Relaxation rate of a birth–death process with division

A count n = 0, 1, 2, … rises by one at rate b(n) = 16 + 0.5n (inflow + division) and falls by one at rate d(n) = 6n + 0.02n(n − 1)(n − 2) (decay + three-body loss). Bound the generator's gap Δ, with no cut-off on n.

Bounds are rounded outwards (lower ones down, upper ones up), and the constant B in Hardy's inequality is rounded up. Percentages come from the printed bounds.

For any observable f, the differences f(n+1) − f(n) decay under a tridiagonal matrix whose row n is −d(n), a(n) = b(n) + d(n+1), −b(n+1). Constants drop out, so its lowest level is Δ. A positive trial vector with successive ratios v(n) gives Chen's Barta-type bound Δ ≥ inf κ(n), κ = a(n) − d(n)/v(n−1) − b(n+1)v(n).
With v = 1, κ = 0.06n² − 0.06n + 5.5, and runs 5.5, 5.5, 5.62, 5.86, 6.22, 6.7, …. Its least value is at n = 0, so Δ ≥ 11/2.

From π(n+1)/π(n) = b(n)/d(n+1), the equilibrium π runs 0.063, 0.169, 0.233, 0.218, 0.156, 0.090, 0.043, 0.018, 0.0064, …, with median 3. Hardy's inequality gives Δ ≥ 1/(4B), where B is the largest product of a tail's probability and the resistance Σ1/(πb) between it and the median. From the unrounded π, the largest on each side are 0.233 × 0.611 for n ≤ 1 and 0.160 × 0.618 for n ≥ 5. So Δ ≥ 1/(4 × 0.143) ≥ 1.74.

To force κ ≥ x, take p(n) = b(n+1)v(n) from the pivots p(n) = a(n) − x − b(n)d(n)/p(n−1):
n | b | d | a | p at x = 5.9, rounded down | at 6, up
0 | 16 | 0 | 22 | 16.1 | 16
1 | 16.5 | 6 | 28.5 | 16.45 | 16.32
2 | 17 | 12 | 35.12 | 16.81 | 16.62
3 | 17.5 | 18.12 | 41.98 | 17.21 | 16.91
4 | 18 | 24.48 | 49.2 | 17.69 | 17.15
5 | 18.5 | 31.2 | 56.9 | 18.37 | 17.25
6 | 19 | 38.4 | 65.2 | 19.58 | 16.91
7 | 19.5 | 46.2 | 74.22 | – | 14.95
8 | 20 | 54.72 | 84.08 | – | 4.876
9 | 20.5 | 64.08 | 94.9 | – | −180.5
As p(6) ≥ b(7), continue with v = 1. Then κ(7 + j) − 5.9 ≥ 0.06j² + 0.78j + 2.12 ≥ 0, so Δ ≥ 5.9. The pivot −180.5 shows that a finite block has a level at or below 6, so Δ ≤ 6.

The same two tests, with x optimized:
pivots kept | tail v | Δ ≥ | Δ ≤ | width over the best upper bound | seconds
2 | 1 | 5.49 | 14.8 | 156% | 0.04
4 | 1 | 5.65 | 8.82 | 53% | 0.03
6 | 1 | 5.85 | 6.72 | 15% | 0.04
8 | 1 | 5.938 | 6.10 | 2.7% | 0.04
10 | 1 | 5.9555 | 5.971 | 0.26% | 0.04
12 | 1 | 5.95729 | 5.95817 | 0.015% | 0.05
14 | 1 | 5.95739 | 5.95743 | <0.001% | 0.04

So 5.95739 ≤ Δ ≤ 5.95743, a width of under 0.001% of the upper bound. Hardy reaches 29% of that bound, and v = 1 reaches 92%. The test function n has ⟨b⟩/Var n ≈ 17.4/2.91, about 1.00 times that bound (uncertified).